Density-matrix bounds for ClOF as the O–F bond stretches, (4e, 4o)

The model geometry is Cs, with these bond lengths in Å: O–F 1.40; Cl–O 1.69. Angle: Cl–O–F 107°. From there O–F is set to r = 1.2, 1.4, 1.7, 2, 2.4, 2.8 and 3.5 Å, the pieces moving rigidly. At each point H is the Coulomb Hamiltonian of 4 electrons in the 4 natural orbitals of a ¹A′ CASSCF/cc-pVDZ solution, with 15 inner orbitals (11 a′, 4 a″) kept full. This finite model is defined by its integrals in double precision, and its lower bounds say nothing about the continuum.

Orbitals at 1.4 Å (Cs labels; main atomic weights):
1 (a′): σ(Cl–O); O 2p 55%, Cl 3p 41%
2 (a′): σ(O–F); F 2p 54%, O 2p 44%
3 (a′): σ*(O–F); O 2p 45%, F 2p 39%
4 (a′): σ*(Cl–O); Cl 3p 49%, O 2p 39%

E(r) is H's lowest singlet eigenvalue, in millihartree (mEh) from −633.585 hartree. The correlation energy will mean its depth below the restricted Hartree–Fock solution of H that is reached from Φ, the closed-shell determinant of these orbitals with most weight in that state. How do the lower bounds hold up along this path, and do MP2 or coupled cluster fall below them?

Energy bounds are rounded outwards (lower ones down, upper ones up), and MP2, CCSD and CCSD(T) energies towards E. The bounds' gaps, and the percentages that follow, come from the printed numbers, and are rounded up where marked ≤.

⟨H⟩ is linear in the one- and two-electron density matrices (the moments), so its minimum under conditions that every state obeys is a lower bound, here certified in interval arithmetic. The minimizing moments are called the optimum. With annihilators a, occupations n = a†a and their total N, ⟨B†B⟩ ≥ 0 for any linear combination B of monomials aa (D), a†a† (Q) or a†a (G). For aaa (T1) or a†aa (T2), the three-electron terms cancel in ⟨B†B + BB†⟩ ≥ 0. The moments are spin-invariant, and obey the sum rules ⟨X(N − 4)⟩ = ⟨XS_z⟩ = 0 for X = 1 or a†a.

Full CI gives the trial state Ψ (¹A′), which is numerically exact, so the gaps below are the lower bounds' own slack.
r | natural occupations | weight of Φ | correlation energy | E ≤
1.2 Å | 1.97 1.94 0.06 0.03 | 0.96 | 73.1 | −47.945
1.4 Å | 1.94 1.91 0.09 0.06 | 0.93 | 96.8 | −97.424
1.7 Å | 1.94 1.74 0.26 0.06 | 0.84 | 147 | −95.464
2 Å | 1.93 1.50 0.50 0.07 | 0.73 | 207 | −83.213
2.4 Å | 1.93 1.24 0.76 0.07 | 0.60 | 281 | −75.388
2.8 Å | 1.93 1.10 0.90 0.07 | 0.53 | 333 | −73.476
3.5 Å | 1.93 1.01 0.99 0.07 | 0.49 | 382 | −72.952

Lower bounds, with each gap as a share of the correlation energy:
r | DQ | DQG | DQG+T1 | DQG+T1+T2
1.2 Å | −151.3 (141%) | −50.00 (2.8%) | −48.279 (0.46%) | −48.003 (0.079%)
1.4 Å | −239.5 (147%) | −100.51 (3.2%) | −98.043 (0.64%) | −97.577 (0.16%)
1.7 Å | −261.5 (113%) | −99.54 (2.8%) | −96.164 (0.48%) | −95.654 (0.13%)
2 Å | −258.3 (85%) | −87.10 (1.9%) | −83.663 (0.22%) | −83.322 (0.053%)
2.4 Å | −264.1 (67%) | −78.33 (1.0%) | −75.588 (0.071%) | −75.411 (0.0082%)
2.8 Å | −272.6 (60%) | −75.327 (0.56%) | −73.553 (0.023%) | −73.479 (0.00090%)
3.5 Å | −285 (56%) | −73.795 (0.22%) | −72.955 (0.00079%) | −72.953 (≤ 0.00027%)
mean seconds | 0.01 | 0.03 | 0.04 | 0.09

Next is the DQG optimum, uncertified. An eigenvalue is the least value of a condition's mean square over B with coefficients of norm 1 (– if above −10⁻⁵).
r | DQG gap | largest difference from Ψ's occupations | T1 eigenvalue | T2 eigenvalue | gap closed by T1
1.2 Å | 2.055 | 0.0022 | −0.0028 | −0.0048 | 84%
1.4 Å | 3.086 | 0.0043 | −0.0047 | −0.0089 | 80%
1.7 Å | 4.076 | 0.0059 | −0.0090 | −0.016 | 83%
2 Å | 3.887 | 0.0064 | −0.011 | −0.020 | 88%
2.4 Å | 2.942 | 0.016 | −0.012 | −0.021 | 93%
2.8 Å | 1.851 | 0.024 | −0.012 | −0.021 | 96%
3.5 Å | 0.843 | 0.026 | −0.011 | −0.019 | 99.6%

At 1.4 Å, Ψ has the leading weights |2200⟩ 0.930, |2020⟩ 0.037, |0202⟩ 0.022 (digits are occupations of that point's natural orbitals, in order). The DQG optimum violates T1, for example on orbitals 1 [σ(Cl–O)], 2 [σ(O–F)], 3 [σ*(O–F)] and 4 [σ*(Cl–O)]. Take B₁ = a₄↑a₂↓a₂↑ and B₂ = a₃↑a₂↓a₁↑ (braces are anticommutators).
rounded mean of | Ψ | DQG
{B₁†, B₁} = n₂↑n₂↓n₄↑ + (1−n₂↑)(1−n₂↓)(1−n₄↑) = 1 − n₂↑ − n₂↓ − n₄↑ + n₂↑n₂↓ + n₂↑n₄↑ + n₂↓n₄↑ | 0.0609 | 0.0593
{B₂†, B₂} = n₁↑n₂↓n₃↑ + (1−n₁↑)(1−n₂↓)(1−n₃↑) | 0.0036 | 0.0037
{B₁†, B₂} = [n₂↓ + (1−n₂↓)]a†₂↑a†₄↑a₃↑a₁↑ = a†₂↑a†₄↑a₃↑a₁↑ | −0.0145 | −0.0193
In the last column the cross term's size exceeds the Cauchy–Schwarz limit √(0.0593×0.0037) = 0.0148. For B = B₁ + 3B₂, ⟨B†B + BB†⟩ = 0.0593 + 9×0.0037 − 6×0.0193 = −0.0232, against 0.0063 in Ψ. Alone, this 2×2 block gives E ≥ −99.89, closing 20% of the gap.

That optimum also violates T2, for example on orbitals 1 [σ(Cl–O)], 2 [σ(O–F)], 3 [σ*(O–F)] and 4 [σ*(Cl–O)]. Take B₁ = a†₁↓a₄↓a₂↑ and B₂ = a†₂↓a₃↓a₂↑.
rounded mean of | Ψ | DQG
{B₁†, B₁} = (1−n₁↓)n₂↑n₄↓ + n₁↓(1−n₂↑)(1−n₄↓) = n₁↓ − n₁↓n₂↑ − n₁↓n₄↓ + n₂↑n₄↓ | 0.0618 | 0.0592
{B₂†, B₂} = n₂↑(1−n₂↓)n₃↓ + (1−n₂↑)n₂↓(1−n₃↓) | 0.0046 | 0.0036
{B₁†, B₂} = −[n₂↑ + (1−n₂↑)]a†₂↓a†₄↓a₃↓a₁↓ = −a†₂↓a†₄↓a₃↓a₁↓ | 0.0145 | 0.0193
In the last column the cross term's size exceeds the Cauchy–Schwarz limit √(0.0592×0.0036) = 0.0146. For B = B₁ − 3B₂, ⟨B†B + BB†⟩ = 0.0592 + 9×0.0036 − 6×0.0193 = −0.0242, against 0.0162 in Ψ. Alone, this 2×2 block gives E ≥ −100.19, closing 10% of the gap.

At 1.7 Å, where the DQG gap is largest in mEh, Ψ has the leading weights |2200⟩ 0.844, |2020⟩ 0.121, |0202⟩ 0.024. The DQG optimum violates T1, for example on orbitals 1 [σ(Cl–O)], 2 [σ(O–F)], 3 [σ*(O–F)] and 4 [σ*(Cl–O)]. Take B₁ = a₄↑a₂↓a₂↑ and B₂ = a₃↑a₂↓a₁↑.
rounded mean of | Ψ | DQG
{B₁†, B₁} = n₂↑n₂↓n₄↑ + (1−n₂↑)(1−n₂↓)(1−n₄↑) = 1 − n₂↑ − n₂↓ − n₄↑ + n₂↑n₂↓ + n₂↑n₄↑ + n₂↓n₄↑ | 0.145 | 0.141
{B₂†, B₂} = n₁↑n₂↓n₃↑ + (1−n₁↑)(1−n₂↓)(1−n₃↑) | 0.004 | 0.002
{B₁†, B₂} = [n₂↓ + (1−n₂↓)]a†₂↑a†₄↑a₃↑a₁↑ = a†₂↑a†₄↑a₃↑a₁↑ | 0.021 | 0.031
In the last column the cross term's size exceeds the Cauchy–Schwarz limit √(0.141×0.002) = 0.017. For B = B₁ − 4B₂, ⟨B†B + BB†⟩ = 0.141 + 16×0.002 − 8×0.031 = −0.075, against 0.041 in Ψ. Alone, this 2×2 block gives E ≥ −98.43, closing 27% of the gap.

That optimum also violates T2, for example on orbitals 1 [σ(Cl–O)], 2 [σ(O–F)], 3 [σ*(O–F)] and 4 [σ*(Cl–O)]. Take B₁ = a†₁↓a₄↓a₂↑ and B₂ = a†₂↓a₃↓a₂↑.
rounded mean of | Ψ | DQG
{B₁†, B₁} = (1−n₁↓)n₂↑n₄↓ + n₁↓(1−n₂↑)(1−n₄↓) = n₁↓ − n₁↓n₂↑ − n₁↓n₄↓ + n₂↑n₄↓ | 0.146 | 0.141
{B₂†, B₂} = n₂↑(1−n₂↓)n₃↓ + (1−n₂↑)n₂↓(1−n₃↓) | 0.004 | 0.002
{B₁†, B₂} = −[n₂↑ + (1−n₂↑)]a†₂↓a†₄↓a₃↓a₁↓ = −a†₂↓a†₄↓a₃↓a₁↓ | −0.021 | −0.031
In the last column the cross term's size exceeds the Cauchy–Schwarz limit √(0.141×0.002) = 0.017. For B = B₁ + 4B₂, ⟨B†B + BB†⟩ = 0.141 + 16×0.002 − 8×0.031 = −0.075, against 0.042 in Ψ. Alone, this 2×2 block gives E ≥ −98.64, closing 22% of the gap.

At 3.5 Å, Ψ has the leading weights |2200⟩ 0.487, |2020⟩ 0.477, |0202⟩ 0.016. The DQG optimum violates T1, for example on orbitals 1 [σ(Cl–O)], 2, 3 [mixed] and 4 [σ*(Cl–O)]. Take B₁ = a₄↓a₄↑a₂↑ and B₂ = a₄↑a₃↓a₁↑.
rounded mean of | Ψ | DQG
{B₁†, B₁} = n₂↑n₄↑n₄↓ + (1−n₂↑)(1−n₄↑)(1−n₄↓) = 1 − n₂↑ − n₄↑ − n₄↓ + n₂↑n₄↑ + n₂↑n₄↓ + n₄↑n₄↓ | 0.493 | 0.487
{B₂†, B₂} = n₁↑n₃↓n₄↑ + (1−n₁↑)(1−n₃↓)(1−n₄↑) | 0.003 | 0.000
{B₁†, B₂} = −[n₄↑ + (1−n₄↑)]a†₂↑a†₄↓a₃↓a₁↑ = −a†₂↑a†₄↓a₃↓a₁↑ | −0.033 | −0.045
In the last column B₂ has a mean square of about zero, which by Cauchy–Schwarz leaves no room for such a cross term. For B = B₁ + 7B₂, ⟨B†B + BB†⟩ = 0.487 + 49×0.000 − 14×0.045 = −0.143, against 0.178 in Ψ. Alone, this 2×2 block, the better of two tried, gives E ≥ −73.633, closing 19% of the gap.

MP2, CCSD (iterated from the CISD amplitudes) and CCSD(T) are floating-point values for the same H, on the restricted Hartree–Fock solution that Φ relaxes to. A value below a lower bound is marked with the first rung that shows it. Unmarked values lie above E.
r | HOMO–LUMO gap (hartree) | MP2 | CCSD | CCSD(T)
1.2 Å | 0.93 | −27.2 | −47.70 | −47.831
1.4 Å | 0.91 | −68.2 | −96.83 | −97.15
1.7 Å | 0.63 | −45.1 | −94.28 | −95.08
2 Å | 0.44 | −10.7 | −81.91 | −83.43 < DQG+T1+T2
2.4 Å | 0.30 | 3.7 | −74.71 | −77.30 < DQG+T1
2.8 Å | 0.23 | −24.3 | −73.525 < DQG+T1+T2 | −76.8 < DQG
3.5 Å | 0.15 | −135.5 < DQG | −73.67 < DQG+T1 | −77.2 < DQG
CCSD(T) is below this H's exact energy at 2 Å, 2.4 Å, 2.8 Å and 3.5 Å, at 3.5 Å by at least −72.953 − (−77.2) = 4.247 mEh (1.1% of the correlation energy). CCSD is below this H's exact energy at 2.8 Å and 3.5 Å, at 3.5 Å by at least −72.953 − (−73.67) = 0.717 mEh (0.19% of the correlation energy). MP2 is below this H's exact energy at 3.5 Å, by at least −72.953 − (−135.5) = 62.547 mEh (16% of the correlation energy).

One point's lower bound and another's upper bound enclose E(3.5 Å) − E(1.4 Å), which the trial energies put at 24.472.
conditions | at least | at most | width over that
DQG | −73.795 − (−97.424) = 23.629 | −72.952 − (−100.51) = 27.558 | 16%
DQG+T1 | −72.955 − (−97.424) = 24.469 | −72.952 − (−98.043) = 25.091 | 2.5%
DQG+T1+T2 | −72.953 − (−97.424) = 24.471 | −72.952 − (−97.577) = 24.625 | 0.63%
DQG+T1 proves that 1.4 Å is the lowest of these points in this orbital space, whereas DQG cannot rule out 1.7 Å.